Hydrogen in a spherical cavity with a screening cloud and a Neumann wall: local-energy bounds

In atomic units, H = −½∇² − 1/r + 0.125 − (1/3456)r² acts in the 3D continuum region r < 12, with ∂ψ/∂r = 0 at r = 12. The terms after the first two are the potential of a uniform cloud of charge −1 that fills the ball. Bound E, the lowest level with ℓ = 2, from both sides. Levels are counted within that sector.

Bounds are rounded outwards (lower ones down, upper ones up). Gaps come from the printed numbers.

Put r = 12x and write the radial function as r² f(x). On 0 < x < 1,
  Hf = [−x f″ − 6f′ − (24 − 36x + 12x³)f]/(288x).
The boundary condition is f′(1) = −2f(1). If f > 0 inside, E lies between the extremes of the local energy e = Hf/f (Barta). For e to stay finite, f needs f′(0) = −4f(0) (the cusp).

For f = a₀ + a₁x + a₂x² that means 4a₀ + a₁ = 0 and 2a₀ + 3a₁ + 4a₂ = 0, so f = 2 − 8x + 5x². It has a zero between 0 and 1/2, since f(1/2) = −3/4, and gives no bound.

Degree 7 allows:
  f = 18 − 72x + 158x² − 232x³ + 237x⁴ − 162x⁵ + 66x⁶ − 12x⁷,
  f′ = −72 + 316x − 696x² + 948x³ − 810x⁴ + 396x⁵ − 84x⁶,
  f″ = 316 − 1392x + 2844x² − 3240x³ + 1980x⁴ − 504x⁵,
  288x·Hf = 164x − 816x² + 2508x³ − 5076x⁴ + 6168x⁵ − 3624x⁶ − 180x⁷ + 1512x⁸ − 792x⁹ + 144x¹⁰,
  e = (41 − 204x + 627x² − 1269x³ + 1542x⁴ − 906x⁵ − 45x⁶ + 378x⁷ − 198x⁸ + 36x⁹)/(1296 − 5184x + 11376x² − 16704x³ + 17064x⁴ − 11664x⁵ + 4752x⁶ − 864x⁷).
Expand both polynomials in x^j(1 − x)^(9 − j):
j | numerator | denominator | ratio
0 | 41 | 1296 | 0.03164
1 | 165 | 6480 | 0.02546
2 | 471 | 16560 | 0.02844
3 | 852 | 26640 | 0.03198
4 | 837 | 28728 | 0.02914
5 | 600 | 21672 | 0.02769
6 | 336 | 11376 | 0.02954
7 | 123 | 3888 | 0.03164
8 | 21 | 792 | 0.02652
9 | 2 | 72 | 0.02778
The denominators are positive, so f has no other zero and e is a weighted mean of the ratios. Rows 1 and 3, rounded outwards, prove 0.02546 ≤ E ≤ 0.03199. Subdivision sharpens that to 0.02761 ≤ E ≤ 0.03164, with e least near x = 0.97.

The next level in the sector is Δ ≈ 0.102 higher. Polynomials fitted to flatten e about a numerical solution's energy, checked exactly, give:
degree | lower | upper | gap/Δ | seconds
4 | −0.04 | 0.09 | 1.3 | 0.008
6 | 0.0260 | 0.0315 | 0.054 | 0.01
8 | 0.02859 | 0.02872 | 0.0013 | 0.01
10 | 0.02865249 | 0.02865317 | 6.7e-6 | 0.02
13 | 0.0286528369 | 0.0286528407 | 3.7e-8 | 0.03

At E ≈ 0.02865 the eigenfunction's series begins 1 − 4x + 8.84x² − 13.5x³ + 15.5x⁴ − 13.9x⁵, and f/18 begins 1 − 4x + 8.78x² − 12.9x³ + 13.2x⁴ − 9x⁵. The printed f of degree 7 has ⟨r⟩ ≈ 9.503, against 9.520 for the eigenfunction (both uncertified). Its bounds are 0.040 Δ apart, while its mean energy is only 2.4e-5 Δ above E (from unrounded values).

Local-energy bounds on the same level with ∂ψ/∂r = −σψ at r = 12:
σ | lower | upper
0 | 0.02865 | 0.02866
0.08 | 0.03882 | 0.03883
0.8 | 0.06731 | 0.06732
∞ (ψ = 0) | 0.07896 | 0.07897